A renormalized lower bound for the XY chain in a transverse field

Each site n ∈ ℤ has a spin ½, with Pauli matrices Xₙ, Yₙ, Zₙ, and

H = Σₙ [−XₙXₙ₊₁ − 0.75 YₙYₙ₊₁ − 2 Zₙ].

Bound the ground-state energy per site, e, by consistent marginals that a matrix-product tensor compresses.

Bounds are rounded outwards (lower ones down, upper ones up). Gaps come from the printed numbers.

Take the matrix-product state with A(↑) = [[5, 0], [0, 3]] and A(↓) = [[0, 1], [1, 0]]. On the entries 11, 12, 22 of a symmetric M, its transfer map M → ΣAMAᵀ is [[25, 0, 1], [0, 16, 0], [1, 0, 9]], with leading eigenvalue 17 + √65 ≈ 25.06. Contracting with the fixed point [[0.941, 0], [0, 0.059]] (shown rounded) on both sides gives ⟨XₙXₙ₊₁⟩ = 0.08533, ⟨YₙYₙ₊₁⟩ = −0.07348 and ⟨Zₙ⟩ = 0.99010, so e ≤ −2.0104. Bond dimension χ = 4 gives e ≤ −2.010444. The best product state found has −2.000000, which puts the correlation energy at about 0.010444. Gaps to −2.010444, in brackets below, are fractions of that.

Minimizing the energy over density matrices of a window whose left and right marginals agree gives e ≥ −2.0156 on 2 sites (49%), −2.0138 on 3 (32%), −2.0126 on 4 (21%), −2.0118 on 5 (13%), −2.01122 on 6 (7.4%), −2.01092 on 7 (4.6%) and −2.01073 on 8 (2.7%), the last in 19 s.

Beyond six sites, keep only ω = (1⊗W⊗1)ρ(1⊗W⊗1)ᵀ, of side 4χ², where W sends the inner spins to the product of their matrices: ↑↑ → [[25, 0], [0, 9]], ↑↓ → [[0, 5], [3, 0]], ↓↑ → [[0, 3], [5, 0]], ↓↓ → [[1, 0], [0, 1]], and so on. If R and L multiply in one more spin's matrix on the right and on the left, the next length's ω′ ⪰ 0 has tr_right ω′ = (1⊗R)ω(1⊗R)ᵀ and tr_left ω′ = (L⊗1)ω(L⊗1)ᵀ. The state is also averaged over the rotation by π about z, which the six-site ρ must respect. The true state meets all these conditions whatever the tensor, so each entry below is a lower bound on e. A column ends when it stalls, closes the gap or grows costly.

sites | side of ρ | the tensor above | a χ = 3 tensor with energy −2.010444 | a χ = 4 tensor with energy −2.010444
8 | 256 | −2.01073 (2.7%), 0.1 s | −2.01073 (2.7%), 0.5 s | −2.01086 (4.0%, unconverged), 2 s
12 | 4096 | −2.010482 (0.36%), 0.3 s | −2.010483 (0.37%), 1 s | −2.01066 (2.1%, unconverged), 8 s
16 | 65536 | −2.010450 (0.057%), 0.3 s | −2.010451 (0.067%), 2 s | −2.01069 (2.4%, unconverged), 20 s
24 | 2²⁴ | −2.010445 (0.0096%), 0.6 s | −2.010446 (0.019%), 3 s | not run

Compression leaves a gap of 0.000001 at best in this table, 286 times smaller than the 0.000286 of eight full sites. A random χ = 2 tensor gives −2.01062 (1.7%) on 12 sites. Altogether −2.010445 ≤ e ≤ −2.010444. The lower bound comes from the table's entry for 24 sites and χ = 2, and the upper from the state with χ = 4, by separate certificates that are not printed.

uncertified mean | optimum on 24 sites, χ = 2 | a trial state of large χ
XₙXₙ₊₁ | 0.0891 | 0.0891
YₙYₙ₊₁ | −0.0767 | −0.0767
Zₙ | 0.9895 | 0.9895